18 electrons in a two-dimensional parabolic dot

N = 18 electrons have H = Σ½(pᵢ² + rᵢ²) + ΣV(rᵢⱼ) on ℝ², in oscillator units, with V = 4/r for each of 153 pair distances r. The ratio of the oscillator length to the effective Bohr radius is thus 4. E is the ground-state energy.

Bounds are rounded outwards (lower ones down, upper ones up), and the constants in the tangent and Onsager bounds in the safe direction. Gaps come from the printed numbers.

Filling shells gives 2 × 1 + 4 × 2 + 6 × 3 + 6 × 4 = 52 for V = 0, of which 51 is internal. Keeping fractions x of the internal kinetic energy and y of the trap leaves 51√(xy).

Tangent: convexity in r² gives 1/r ≥ 3/(2 × 4.3) − r²/(2 × 4.3³). Over 153 pairs that uses 18 × 4/4.3³ ≤ 0.90559 of the trap, so E ≥ 1 + 51√0.09441 + 918/4.3, at least 230.15.

Pairs: give them 0.8 of the kinetic energy and 0.98 of the trap, as 1.6p²/18 + 0.98r²/36 + 4/r each. Its levels are certified to be at least 1.5174 if even and 1.5226 if odd, and the Young diagram [2⁹] allows the most even pairs, (153 − 63)/2 = 45. So E ≥ 1 + 51√(0.2 × 0.02) + 45 × 1.5174 + 108 × 1.5226 ≥ 236.94. Giving them everything, as Hall and Post do, yields 237.03, which is better.

Onsager: centre a countercharge 18 on the centre of mass, ρ = 0, with surface density ∝ √(5.7² − ρ²). In the plane its potential is at least 13.5π(1 − ρ²/64.98)/5.7, and its self-energy is 97.2π/5.7. Spreading each electron on a sphere of radius 5.7/√54 costs at most √54/5.7. As field energy is positive, ΣV + 0.91605 × ½Σρᵢ² ≥ 4 × (80.358 − 23.206) up to rounding, so E ≥ 1 + 51√0.08395 + 228.608, at least 244.38.

From above, average the C(8, 6) determinants of least quanta at internal frequency Ω. By relative quanta q, with 1/r in units of √(πΩ/2):
q | pairs | ⟨1/r⟩ | product
0 | 1119/64 | 1 | 17.484
1 | 13149/224 | 1/2 | 29.350
2 | 7899/448 | 1/2 | 8.816
3 | 4311/112 | 3/8 | 14.434
4 | 3615/448 | 3/8 | 3.026
5 | 2565/224 | 5/16 | 3.578
6 | 75/64 | 5/16 | 0.366
The sum is 77.054, so the energy is 1 + 25.5(Ω + 1/Ω) + 386.291√Ω, and Ω = 0.25 gives E ≤ 302.53.

Relative to the shift 302.53 − 52, the gaps are 29% for the tangent, 26% for pairs and 23% for Onsager, so 244.38 ≤ E ≤ 302.53.

For other N:
N | free | tangent point | tangent bound | radius | Onsager | Ω | upper
9 | 19 | 3.45 | 69.92 | 4.65 | 66.39 | 0.29 | 90.91
17 | 48 | 4.25 | 208.88 | 5.6 | 220.02 | 0.25 | 274.31
19 | 56 | 4.4 | 252.24 | 5.8 | 269.80 | 0.24 | 331.85
36 | 146 | 5.4 | 743.39 | 7.15 | 855.53 | 0.22 | 990.53